An image state above a polarizable sheet in a pressing field

A sheet with screening length r₀ = 400 gives v = 0.25/z − 0.25∫₀^∞ e^(−t) dt/(z + 200t). In atomic units H = −½ d²/dz² + V on the continuum z > 0, with a hard wall at 0 and V = −v + 0.0001z. Enclose E, the lowest level.

Bounds are rounded outwards (lower ones down, upper ones up), and coefficients so as to raise the parabola. Gaps and percentages come from the printed numbers.

Near 0, v ≈ 0.25/z − 0.00125 ln(112.3/z), and far out v ≈ 50/z² − 20000/z³. Since V ≥ −0.25/z, the Coulomb level with no nodes, n = 1, gives E ≥ −0.25²/(2·1²) = −1/32. V is concave in z², so it lies below the parabola −0.0373 + 0.0001703z² that touches at z = 9. Its frequency is ω = √0.0003406, so E ≤ −0.0373 + 1.5ω ≤ −0.00961.

The positive function ψ = z (z + 1.3)^(−0.00416) exp(−0.2468z) has
  Hψ/ψ = V − 0.03045512 + 0.25/z − 0.004226688/(z + 1.3) − 0.0020886528/(z + 1.3)².
Interval arithmetic shows that this exceeds −0.0268 everywhere, so by Barta's theorem E does too.
Some values, each from the unrounded v:
z | z·v | V | parabola | Hψ/ψ
0.2 | 0.248 | −1.24 | −0.0373 | −0.0263
0.6 | 0.246 | −0.410 | −0.0372 | −0.0266
2 | 0.240 | −0.120 | −0.0366 | −0.0266
3 | 0.236 | −0.0784 | −0.0358 | −0.0266
5 | 0.230 | −0.0455 | −0.0330 | −0.0267
6 | 0.227 | −0.0373 | −0.0312 | −0.0267
9 | 0.220 | −0.0235 | −0.0235 | −0.0266
20 | 0.200 | −0.00798 | 0.0308 | −0.0261
30 | 0.186 | −0.00321 | 0.116 | −0.0255

Temple's E ≥ ⟨H⟩ − variance/(ρ − ⟨H⟩) needs a floor ρ under all but one level. Counting nodes in a staircase below V gives ρ = −0.0033. The trial φ = z exp(−0.25z) has Hφ = z (−0.03125)exp(−0.25z) + (V + 0.25/z)φ, so ⟨H⟩ ≈ 0.031250 − 0.058474 + 0.000600 = −0.026624, the first term being kinetic, with variance 1.90e-7. Subtracting 1.90e-7/0.0233 gives E ≥ −0.02664.

Lehmann's and Ritz's bounds from z (1 + (α − 0.25)z)exp(−αz), with a geometric sequence of α chosen afresh in each row. The moments (uncertified) are Ritz's, and the variance is that of the mixture with the highest Temple bound. Gaps are relative to the last ⟨v⟩.
functions | first α | ratio | ⟨z⟩ | ⟨v⟩ | variance | lower | upper | gap/⟨v⟩ | seconds, given the α
1 | 0.25 | – | 6.00 | 0.0585 | 1.9e-7 | −0.0266322 | −0.0266240 | 1.4e-4 | 0.01
2 | 0.24 | 2 | 6.04 | 0.0580 | 1.5e-8 | −0.02662667 | −0.02662617 | 8.6e-6 | 0.01
3 | 0.24 | 1.5 | 6.05 | 0.0579 | 4.9e-9 | −0.02662657 | −0.02662642 | 2.6e-6 | 0.02
5 | 0.2 | 1.3 | 6.05 | 0.0579 | 3.5e-9 | −0.026626487 | −0.026626434 | 9.2e-7 | 0.02
8 | 0.2 | 1.3 | 6.05 | 0.0579 | 1.1e-10 | −0.0266264386 | −0.0266264354 | 5.5e-8 | 0.03

So −0.0266264386 ≤ E ≤ −0.0266264354. Half of the variance comes from z < 1.6 with one function, and from z < 0.86 with 8. Relative to ⟨v⟩, the earlier lower bounds fall short of the best upper one by 8.0% (Coulomb) and 0.30% (Barta).

Varying the pressing field:
the pressing field | parabola | lower | upper
0.000035 | −0.01021 | −0.027022 | −0.027021
0.00007 | −0.00989 | −0.026809 | −0.026808
0.0001 | −0.00961 | −0.026627 | −0.026626
0.00014 | −0.00925 | −0.026386 | −0.026385
0.00028 | −0.00803 | −0.025550 | −0.025549